Hydrogen at the focus of a hard spheroid

Let r₁ and r₂ be the distances from z = −1 and z = 1 on the axis. An electron is kept to r₁ + r₂ < 3, with ψ = 0 on the boundary and H = −½∇² − 1/r₂, in atomic units. Enclose E, the lowest level with L_z = 0, in the 3D continuum.

Bounds are rounded outwards (lower ones down, upper ones up), as are the least and greatest ratios before they are added. Gaps come from the printed numbers.

Removing the wall gives E ≥ −1/2. The ball of radius 0.5 about the nucleus fits inside, so a local-energy bound in it gives E ≤ 14.75. The ball of radius 2.5 contains the cavity, so a local-energy bound in it gives E ≥ −0.3350.

With ξ, η = (r₁ ± r₂)/2 and ψ = f(ξ)g(η), 2r₁r₂(H − ε)ψ/ψ = α(ξ) + β(η), where
  αf = (1 − ξ²)f″ − 2ξf′ − (2εξ² + 2ξ)f,
  βg = (η² − 1)g″ + 2ηg′ + (2εη² − 2η)g.
For positive f and g that vanish at the wall, min α + min β ≥ 0 proves E ≥ ε, and max α + max β ≤ 0 proves E ≤ ε, since (H − ε)ψ/ψ then has one sign (Barta). Put ξ = 1 + ½t in f and η = 1 − 2t in g, with derivatives in t from now on. When a quotient's numerator and denominator are expanded in t^j(1 − t)^(n − j), it is a weighted mean of the ratios of their coefficients.

At ε = 2:
  αf = −(4t + t²)f″ − (4 + 2t)f′ − (6 + 5t + t²)f, and a finite α needs f″(1) = −(6/5)f′(1),
  f = (1 − t)(48 − 17t − 2t² + t³) = 48 − 65t + 15t² + 3t³ − t⁴,
  α = (−28 + 12t + t² + t³ − 3t⁴ − t⁵)/(48 − 17t − 2t² + t³),
  with ratios −28/48 ≈ −0.583, −128/223 ≈ −0.574, −231/410 ≈ −0.563, −204/373 ≈ −0.547, −90/168 ≈ −0.536, −18/30 ≈ −0.600.
  βg = −(t − t²)g″ − (1 − 2t)g′ + (2 − 12t + 16t²)g,
  g = 4 + 4t − 7t² − 9t³ + 13t⁴ − 4t⁵,
  β = (4 − 4t + 41t² − 186t³ + 382t⁴ − 428t⁵ + 256t⁶ − 64t⁷)/(4 + 4t − 7t² − 9t³ + 13t⁴ − 4t⁵),
  with ratios 4/4 ≈ 1.000, 24/32 ≈ 0.750, 101/101 ≈ 1.000, 99/156 ≈ 0.635, 108/127 ≈ 0.850, 36/55 ≈ 0.655, 11/12 ≈ 0.917, 1/1 ≈ 1.000.
Since −0.60 + 0.63 > 0, E ≥ 2.

At ε = 2.3:
  αf = −(4t + t²)f″ − (4 + 2t)f′ − (6.6 + 5.6t + 1.15t²)f,
  f = (1 − t)(24 − 8t − 2t² + t³) = 24 − 32t + 6t² + 3t³ − t⁴,
  α = (−30.4 + 14.4t − 17.6t² − 6.2t³ − 3.3t⁴ − 1.15t⁵)/(24 − 8t − 2t² + t³),
  with ratios −30.4/24 ≈ −1.267, −137.6/112 ≈ −1.229, −264/206 ≈ −1.282, −276.6/187 ≈ −1.479, −162.9/84 ≈ −1.939, −44.25/15 ≈ −2.950.
  βg = −(t − t²)g″ − (1 − 2t)g′ + (2.6 − 14.4t + 18.4t²)g,
  g = 4 + 6t − 9t² − 10t³ + 14t⁴ − 4t⁵,
  β = (4.4 + 6t − 0.2t² − 130t³ + 394.8t⁴ − 516t⁵ + 315.2t⁶ − 73.6t⁷)/(4 + 6t − 9t² − 10t³ + 14t⁴ − 4t⁵),
  with ratios 4.4/4 ≈ 1.100, 36.8/34 ≈ 1.082, 128.2/111 ≈ 1.155, 113/175 ≈ 0.646, 146.8/144 ≈ 1.019, 68.8/62 ≈ 1.110, 13.4/13 ≈ 1.031, 0.6/1 ≈ 0.600.
Since −1.22 + 1.16 < 0, E ≤ 2.3.

Polynomials fitted to flatten α and β do better, and are checked exactly. Numerical solutions guide the fits and each ε. The ranges are taken at ε ≈ E, and gaps are relative to the rise 2.64 above the free level.
degree | range of α | range of β | lower | upper | relative gap | seconds
2 | 0.81 | 2.1 | 1.6 | 3.8 | 0.83 | 0.1
3 | 0.43 | 0.41 | 1.91 | 2.50 | 0.22 | 0.1
4 | 0.011 | 0.18 | 2.09 | 2.21 | 0.045 | 0.1
6 | 3.8e-5 | 0.0064 | 2.1365 | 2.1400 | 0.0013 | 0.1
8 | 5.7e-8 | 1.2e-4 | 2.138171 | 2.138238 | 2.5e-5 | 0.1
11 | 1.4e-12 | 2.9e-8 | 2.138204720 | 2.138204736 | 6.1e-9 | 0.2
α and β approach the separation constants −0.9160 and 0.9160 (uncertified).

Varying the wall's ξ:
wall's ξ | lower | upper
1.35 | 3.69485 | 3.69486
1.5 | 2.13820 | 2.13821
1.7 | 1.08091 | 1.08092
1.9 | 0.51074 | 0.51075